Exactly solvable pieces for the spin-1/2 Heisenberg model on a six-coordinated hexagonal net, J = (1, 1, 1)

Spins 1/2 sit on an infinite six-coordinated hexagonal net. Its 3D cell has six sites (A1 to A6), and A1(0,0,1) is A1 shifted by (0,0,1) cells. Each cell's 18 bonds form three symmetry classes:
class 1, J₁ = 1: A1–A1(0,0,1), A2–A2(0,0,1), A3–A3(0,0,1), A4–A4(0,0,1), A5–A5(0,0,1), A6–A6(0,0,1) (making chains)
class 2, J₂ = 1: A1–A4, A1–A4(0,0,1), A2–A3, A2–A3(0,0,1), A5–A6, A5–A6(0,0,−1) (making chains)
class 3, J₃ = 1: A1–A2, A1–A6(0,1,0), A2–A5(−1,0,1), A3–A4(−1,−1,0), A3–A6, A4–A5 (making chains)
H = Σ J Sᵢ·Sⱼ counts each bond once, with ħ = 1. Bound the ground-state energy per site, e.

Decimal bounds are rounded outwards (lower ones down, upper ones up). Gaps and percentages come from the printed numbers.

Let cₖ be the mean of ⟨S·S⟩ over class k. The classes have 1, 1 and 1 bonds per site, so e = c₁ + c₂ + c₃. An operator inequality on a small piece, averaged over its symmetry copies, constrains c₁, c₂ and c₃ in any state. Minimizing e under such constraints gives a lower bound. A piece's sites are numbered as listed, and a sum of spins shares its letter with its quantum number.

Single bonds allow −3/4 ≤ c₁, c₂, c₃ ≤ 1/4, so e ≥ −9/4, with the optimum c = (−3/4, −3/4, −3/4).

Stars.
(a) On the six-arm star {A1, A2, A4, A1(0,0,1), A1(0,0,−1), A4(0,0,1), A6(0,1,0)}, K = S₂+…+S₇ and T = S₁+K give S₁·K = (1/2)T(T+1) − (1/2)K(K+1) − 3/8, with minimum −2 at (K, T) = (3, 5/2) (next −3/2 at (2, 3/2), then −1 at (1, 1/2)). Its bonds 1–4, 1–5 (class 1), 1–3, 1–6 (class 2) and 1–2, 1–7 (class 3) give 2c₁ + 2c₂ + 2c₃ ≥ −2, which the last optimum's −9/2 violates.
By (a), e = (1/2)(2c₁ + 2c₂ + 2c₃) ≥ −1, now at c = (−1/2, −1/4, −1/4).

Simplices.
(b) On the triangle {A1, A4, A4(0,0,1)}, T = S₁+S₂+S₃ gives S₁·S₂ + S₁·S₃ + S₂·S₃ = (1/2)T(T+1) − 9/8, with minimum −3/4 at T = 1/2 (next 3/4 at 3/2). Its bonds 2–3 (class 1) and 1–2, 1–3 (class 2) give c₁ + 2c₂ ≥ −3/4, which the last optimum's −1 violates.
They gain nothing, as c = (−1/4, −1/4, −1/2) has the same energy and satisfies the earlier ones and the one inequality kept for these pieces.

Complete multipartite pieces.
(c) On the square {A1, A4, A1(0,0,−1), A4(0,0,1)} (opposite corners first), K = S₁+S₂, L = S₃+S₄ and T = K+L give K·L = (1/2)T(T+1) − (1/2)L(L+1) − (1/2)K(K+1), with minimum −2 at (K, L, T) = (1, 1, 0) (next −1 at (1, 1, 1)). Its bonds 1–3, 2–4 (class 1) and 1–4, 2–3 (class 2) give 2c₁ + 2c₂ ≥ −2, which the last optimum's −1 satisfies.
They gain nothing, as c = (−1/4, −1/4, −1/2) still satisfies both inequalities kept for these pieces. The other is 2c₁ + 2c₃ ≥ −2, from equal weights on the square {A1, A2(0,0,1), A2, A1(0,0,1)} (opposite corners first).

Pieces with weighted inner bonds.
(d) On the 7-site piece {A1, A2, A6(0,1,0), A4, A1(0,0,−1), A1(0,0,1), A4(0,0,1)}, K = S₄+S₅, L = S₆+S₇, M = S₂+S₃+K+L and T = S₁+M give 2S₁·M + S₆·S₇ + S₄·S₅ = T(T+1) − M(M+1) + (1/2)L(L+1) + (1/2)K(K+1) − 9/4, with minimum −7/2 at (K, L, M, T) = (0, 0, 1, 1/2), (0, 1, 2, 3/2) and (1, 1, 3, 5/2) (next −5/2 at (0, 1, 1, 1/2) and (1, 1, 2, 3/2)), up to swapping like groups of sites. Its bonds 1–5, 1–6 (class 1), 1–4, 1–7, 4–5, 6–7 (class 2) and 1–2, 1–3 (class 3), counted with their weights, give 4c₁ + 6c₂ + 4c₃ ≥ −7/2, which the last optimum's −9/2 violates.
The new optimum also rests on a piece of an earlier kind.
(e) On the four-arm star {A1, A2, A1(0,0,1), A1(0,0,−1), A6(0,1,0)}, K = S₂+S₃+S₄+S₅ and T = S₁+K give S₁·K = (1/2)T(T+1) − (1/2)K(K+1) − 3/8, with minimum −3/2 at (K, T) = (2, 3/2) (next −1 at (1, 1/2), then 0 at (0, 1/2)). Its bonds 1–3, 1–4 (class 1) and 1–2, 1–5 (class 3) give 2c₁ + 2c₃ ≥ −3/2, which the last optimum's −3/2 just meets.
By (e) and (d), e = (1/6)(2c₁ + 2c₃) + (1/6)(4c₁ + 6c₂ + 4c₃) ≥ −1/4 − 7/12 = −5/6, now at c = (−5/12, −1/12, −1/3).

Trial states give upper bounds.
Point the spins in a plane, with A1 at 0°, A2 at 155°, A3 at 50°, A4 at 255°, A5 at 95°, A6 at 205°, and turn them by 0°, 0° and 215° per cell along the three axes. Then c₁ = (1/4)cos 145°, c₂ = (1/8)cos 105° + (1/8)cos 110° and c₃ = (5/24)cos 155° + (1/24)cos 160°, so e ≤ −0.5078.
Put A4 and A6 down and A1, A2, A3 and A5 up, reversing with each step along the third axis. Then 6 of 6, 3 of 6 and 5 of 6 bonds are antiparallel, so c = (−1/4, 0, −1/6) and e ≤ −5/12 < −0.4166.
On each antiparallel bond, with i up and j down, now apply exp(−2iθ SˣᵢSʸⱼ), and write s = sin θ, u = cos θ. These gates commute, and a partner of spin S shortens a site's mean spin by u^(2S). Summing 2S over a site's partners gives m = 4 (A1, A2) and 5 (A3, A4, A5, A6). With g = uᵐ⁻¹, a gated bond's ⟨S·S⟩ is multiplied by gᵢgⱼ + s(gᵢ + gⱼ), and any other's by u^(2S) for each partner that its ends don't share:
  c₁ = −(1/12)u⁶ − (1/6)u⁸ − (1/6)su³ − (1/3)su⁴
  c₂ = (1/12)u⁵ + (1/24)u⁶ − (1/12)u⁷ − (1/24)u⁸ − (1/12)su³ − (1/6)su⁴
  c₃ = −(1/12)u⁷ − (1/12)u⁸ − (1/12)su³ − (1/3)su⁴
At s = 0.27, c ≈ (−0.3071, −0.0513, −0.2229) and e ≤ −0.5813.

Each row keeps the pieces above it, except in the last column. Gaps run from the exact fractions above to the −0.5813 of the gated state, relative to its magnitude.
pieces added | inequalities kept for these pieces (the strongest for each left side) | e ≥ | gap | e ≥ from these and single bonds
single bonds | 6 | −2.2500 | 287% | −2.2500
stars | 16 | −1.0000 | 72% | −1.0000
simplices | 1 | −1.0000 | 72% | −1.5000
complete multipartite pieces | 2 | −1.0000 | 72% | −1.7500
pieces with weighted inner bonds | 32 | −0.8334 | 43% | −0.8572
The last column also rests on:
  2c₁ + 3c₂ + 4c₃ ≥ −11/4, from weights 2 (1–2, 1–3, 1–4, 1–5) and 1 (4–5) on the 5-site piece {A1, A2, A6(0,1,0), A4, A1(0,0,−1)}
  5c₁ + 4c₂ + 4c₃ ≥ −15/4, from weights 2 (1–2, 1–3, 1–4, 1–5, 1–6, 1–7) and 1 (6–7) on the 7-site piece {A1, A2, A1(0,0,1), A1(0,0,−1), A6(0,1,0), A4, A4(0,0,1)}
  for simplices, e = (1/2)c₁ + c₃ + (1/2)(c₁ + 2c₂) ≥ −3/8 − 3/4 − 3/8 = −3/2
  for complete multipartite pieces, e = c₃ + (1/2)(2c₁ + 2c₂) ≥ −3/4 − 1 = −7/4
  for pieces with weighted inner bonds, e = (1/14)(2c₁ + 3c₂ + 4c₃) + (1/7)(5c₁ + 4c₂ + 4c₃) + (1/28)(4c₁ + 6c₂ + 4c₃) ≥ −11/56 − 15/28 − 1/8 = −6/7
Of the inequalities kept in all rows together, 43 aren't printed above, as no bound in the table needs them.

So −0.8334 ≤ e ≤ −0.5813. The gated state leaves slack 0.4400 in (e) and 1.0722 in (d). Multiplied by 1/6 and 1/6, that is 29% and 71% of the gap of 0.2521. With e ≤ −0.5813, single bonds and the lettered inequalities force −0.500 ≤ c₂ ≤ 0.169; c₃ ≤ 0.169.

Varying J₃ alone also uses:
  c₁ + 2c₃ ≥ −5/4, from equal weights on the three-arm star {A1, A2, A1(0,0,1), A6(0,1,0)}
  5c₁ + 4c₂ ≥ −11/4, from weights 2 (1–2, 1–3, 1–4, 1–5) and 1 (4–5) on the 5-site piece {A1, A1(0,0,1), A1(0,0,−1), A4, A4(0,0,1)}
  2c₁ + 3c₂ + 4c₃ ≥ −11/4, as above
  4c₁ + 6c₂ ≥ −5/2, from weights 2 (1–2, 1–3, 1–4, 1–5) and 1 (2–3, 4–5) on the bow tie {A1, A4, A1(0,0,−1), A1(0,0,1), A4(0,0,1)}
  5c₁ + 4c₂ + 4c₃ ≥ −15/4, as above
The bound is then a broken line:
J₃ | optimal c | e ≥
0 to 6/7 | (−13/28, −3/28, −1/4) | −4/7 − (1/4)J₃
6/7 to 1 | (−5/12, −1/12, −1/3) | −1/2 − (1/3)J₃
1 to 2 | (−1/4, −1/12, −1/2) | −1/3 − (1/2)J₃